Magnetization steps of spins 3/2 on a ring of 3 linked tetrahedra

All 12 sites have spin s = 3/2. H = Σ J Sᵢ·Sⱼ over 21 bonds:
J = 1 on the path 1–2–…–12, 1–3, 1–4, 1–12, 2–4, 5–7, 5–8, 6–8, 9–11, 9–12, 10–12
Bound the lowest energy E(S) of each total spin. With M the total Sᶻ, which M are provably the ground state's in H − hM?

Bounds on E(S) are rounded outwards (lower ones down, upper ones up). Gaps, steps and percentages come from the printed numbers.

The polarized state has E(18) = 21×2.25 = 47.25. A magnon Σ uᵢS⁻ᵢ lowers this by ε if εuᵢ = Σⱼ J sⱼ(uᵢ − uⱼ). Here Σⱼ J sⱼ is 6 on {1,4,5,8,9,12} and 4.5 on {2,3,6,7,10,11}, which leads to ε(ε − 6)⁶(ε − 9)(ε² − 9ε + 27/4)² = 0. The largest ε is 9. With each spin split into 2s spins 1/2, magnons are bosons whose hard cores and SᶻSᶻ repulsion (J > 0) only raise the energy, so E(18 − k) ≥ 47.25 − 9k, and ε is the saturation field. A mode with this ε has u = 1 on {1,5,9} and −1 on {4,8,12}, and 0 elsewhere.

For S = 9, split H − 3M into solvable pieces, whose minima add up to a lower bound. S(A) sums the spins on the sites A, and a ⊗ b → c gives the sizes of two spins and of their sum. M′ is a piece's own M:
  S₁·S₁₂ is least at 3/2 ⊗ 3/2 → 0: −3.75; likewise S₄·S₅ and S₈·S₉
  0.5 S(1,2,3,4)² − 3M′ is least at spin 2: 0.5×6 − 3×2 = −3; likewise S(5,6,7,8)² and S(9,10,11,12)²
The pieces' fields total 3 on every site. Subtract the squares' s(s+1) terms, 22.5. The sum is −3×3.75 − 3×3 − 22.5 = −42.75, so at M = S, E(S) ≥ −42.75 + 3S.

A moment bound minimizes ⟨H⟩ requiring only ⟨O†O⟩ ≥ 0 for spin polynomials O of a given degree (at degree 3, scalars and vectors on connected sites), and that S² acts as S(S+1) in the moments used. From degree 2 it also uses two facts about a sector's lowest state: ⟨[H, Sᵢ·Sⱼ×Sₖ]⟩ = 0, and ⟨[O, [H, O]]⟩ ≥ 0 for O = Σ c Sᵢ·Sⱼ. At S = 9 the sizes are 9 (<0.1 s), 176 (0.2 s) and 658 (0.7 s) moments. Certified bounds on E(S), with the pieces retuned for each S:
S | multiplets | magnons ≥ | pieces ≥ | degree 1 ≥ | degree 2 ≥ | degree 3 ≥ | trial ≤
17 | 11 | 38.250 | 38.250 | 23.000 | 38.020 | 38.249 | 38.250
16 | 66 | 29.250 | 29.250 | 15.541 | 29.441 | 29.725 | 29.755
15 | 286 | 20.250 | 20.250 | 8.749 | 21.514 | 21.837 | 21.900
14 | 989 | 11.250 | 13.250 | 2.625 | 14.233 | 14.588 | 14.687
13 | 2871 | 2.250 | 6.250 | −2.833 | 7.596 | 7.973 | 8.107
12 | 7216 | −6.750 | −0.750 | −7.624 | 1.596 | 1.989 | 2.175
11 | 16,016 | −15.750 | −5.750 | −11.751 | −3.776 | −3.379 | −3.122
10 | 31,812 | −24.750 | −10.750 | −15.417 | −8.525 | −8.156 | −7.841
9 | 57,068 | −33.750 | −15.750 | −18.751 | −12.604 | −12.297 | −12.088
8 | 93,016 | −42.750 | −18.750 | −21.751 | −15.935 | −15.550 | −15.199
7 | 138,216 | −51.750 | −21.750 | −24.417 | −18.796 | −18.427 | −18.079
6 | 187,396 | −60.750 | −24.750 | −26.751 | −21.288 | −20.952 | −20.717
5 | 231,308 | −69.750 | −26.750 | −28.751 | −23.422 | −23.124 | −22.782
4 | 258,192 | −78.750 | −28.750 | −30.417 | −25.198 | −24.943 | −24.633
3 | 256,816 | −87.750 | −30.750 | −31.751 | −26.617 | −26.407 | −26.234
2 | 220,286 | −96.750 | −31.750 | −32.751 | −27.677 | −27.515 | −27.244
1 | 149,226 | −105.750 | −32.750 | −33.417 | −28.380 | −28.264 | −28.074
0 | 52,844 | −114.750 | −33.750 | −33.751 | −28.724 | −28.648 | −28.642

Relative to the spectrum's width, about 47.25 + 28.642 = 75.892, the worst gaps to the trial energies are 113% for magnons (at S = 0), 6.7% for pieces (at S = 0), 20% for degree 1 (at S = 17), 0.97% for degree 2 (at S = 8) and 0.46% for degree 3 (at S = 8).

M = S is lowest wherever its trial energy − hS is below the lower bound − hS′ of every other spin S′. That proves these steps below saturation:
  M = 0 between h = 0 and −28.264 + 28.642 = 0.378
  M = 3 between h = −26.234 + 27.515 = 1.281 and −24.943 + 26.234 = 1.291
  M = 9 between h = −12.088 + 15.55 = 3.462 and −8.156 + 12.088 = 3.932
  M = 10 between h = −7.841 + 12.297 = 4.456 and −3.379 + 7.841 = 4.462
  M = 11 between h = −3.122 + 8.156 = 5.034 and 1.989 + 3.122 = 5.111
  M = 12 between h = 2.175 + 3.379 = 5.554 and 7.973 − 2.175 = 5.798
  M = 13 between h = 8.107 − 1.989 = 6.118 and 14.588 − 8.107 = 6.481
  M = 14 between h = 14.687 − 7.973 = 6.714 and 21.837 − 14.687 = 7.15
  M = 15 between h = 21.9 − 14.588 = 7.312 and 29.725 − 21.9 = 7.825
  M = 16 between h = 29.755 − 21.837 = 7.918 and 38.25 − 29.755 = 8.495
  M = 17 between h = 38.25 − 29.725 = 8.525 and 47.25 − 38.25 = 9
The widest of these, at 8/9 of the full M, spans 6.4% of the saturation field. The table leaves M = 1, 2, 4, 5, 6, 7 and 8 undecided.